Anharmonic zero-point energy of singlet HGeBr

In dimensionless normal coordinates q ∈ ℝ³, without rotational and Coriolis terms, model singlet HGeBr by H = Σωᵢ(pᵢ² + qᵢ²)/2 + V₃ + V₄ + 0.5Σqᵢ⁶, with pᵢ = −i∂ᵢ. In cm⁻¹, ω₁ = 1870 (Ge–H stretch), ω₂ = 690 (bend) and ω₃ = 278 (Ge–Br stretch), and

V₃ = −189q₁³ − 30q₁²q₂ + 145q₁q₂² − 16q₂³ − 18q₂²q₃ − 10q₃³,
V₄ = 25q₁⁴ − 75q₁²q₂² − 0.43q₁²q₃² + 7.4q₂⁴ + 1.4q₂²q₃² + 0.61q₃⁴.

These are the leading terms, rounded, of a fit to B3LYP/def2-TZVPP gradients, and the sextic wall is added by hand. Bound the lowest eigenvalue E. All claims are about this model, not about experiment.

Bounds, including any figure marked "at least", are rounded outwards (lower ones down, upper ones up), and the threshold for t is rounded up. Widths and percentages come from the printed numbers.

The wall is needed. Without it, the potential along q = t(1, 1, 0) is 1280t² − 90t³ − 42.6t⁴, negative beyond t = 4.53, so a wave packet moved out there has arbitrarily low energy.

The harmonic ground state has energy 1419, plus ¾(25 + 7.4 + 0.61) + ¼(−75 − 0.43 + 1.4) = 6.25 from V₄ and 2.8125 from the wall. So E ≤ 1428.0625. At second order, V₃'s mean slopes lower this by 211²/3740 + 39²/1380 + 24²/556 = 14.04, and its three-quantum states by 6.68 (4.78 from q₁³). The result, 1407.34, is no bound.

For polynomials Wᵢ(q), ‖(∂ᵢ + Wᵢ)ψ‖² ≥ 0 says that pᵢ² ≥ ∂ᵢWᵢ − Wᵢ². So E ≥ L if the potential plus Σωᵢ(∂ᵢWᵢ − Wᵢ²)/2 − L is a sum of squares. A semidefinite program finds W and a Gram matrix of size 20, which are then made exact and checked. The slack is the distance from L to the best upper bound, 1408.12, relative to the 19.9 by which the harmonic state lies above that.

terms in Wᵢ | coefficients | L | slack | time
linear | 12 | 819.8 | 2960% | 100 ms
linear, and qᵢ², qᵢ³ | 18 | 1271.1 | 689% | 100 ms
any quadratic (without qᵢ³) | 30 | 1096.5 | 1570% | 100 ms
cubic in qᵢ and one other mode | 48 | 1405.3 | 14% | 100 ms
any cubic | 60 | 1405.4 | 14% | 200 ms

Ritz's method gives E ≤ 1414.34 with up to 2 quanta (10 states), 1408.20 with up to 4 quanta (35 states), 1408.13 with up to 6 quanta (84 states) and 1408.12 with up to 14 quanta (680 states).

The last certificate's largest terms are

W₁ ≈ 0.996q₁ − 0.099q₁² − 0.081 + 0.038q₂² − 0.022q₁q₂²
W₂ ≈ 0.992q₂ + 0.105q₁q₂ − 0.048q₁²q₂ − 0.04 − 0.022q₂²
W₃ ≈ 1.005q₃ − 0.062 − 0.035q₃² − 0.012q₂² + 0.007q₃³

To first order, −189q₁³ calls for 3·(−189)/5610 = −0.10 as the coefficient of q₁² in W₁; the optimum has −0.099. The dual program is a relaxation: it minimizes the energy over moments of q that obey just these inequalities. The next table gives the fall in L when one Wᵢ alone is kept linear, and uncertified moments for linear W / cubic W / the best Ritz state.

mode | loss | ⟨q⟩ | ⟨q²⟩ | ⟨q⁴⟩
1 (1870) | 330 | 0.005 / 0.113 / 0.111 | 0.877 / 0.533 / 0.528 | 19.31 / 0.77 / 0.86
2 (690) | 34 | 0.176 / 0.060 / 0.059 | 1.147 / 0.512 / 0.509 | 29.62 / 0.81 / 0.78
3 (278) | 4.9 | 0.091 / 0.084 / 0.081 | 0.570 / 0.503 / 0.498 | 1.46 / 0.76 / 0.74

Of the first row's slack, the second row (one-mode terms) removes 77%, and the fourth (those and pairs of modes) 99.52%. For this model of singlet HGeBr, 1405.4 ≤ E ≤ 1408.12, a width of 0.19% of E. The harmonic value 1419 is too high by at least 10, and the second-order one is not excluded. With the wall raised from 0.5, the same methods give [1409.5, 1414.1] (width 4.6) at 1.5 and [1421, 1432] (width 11) at 5.

Gaps and ratios use the printed bounds unless stated. Intermediate decimals and uncertified values are each rounded from full precision, but the second-order result uses the printed terms. The final lower bound is the row 'any cubic', and needs its whole certificate, not just the terms printed.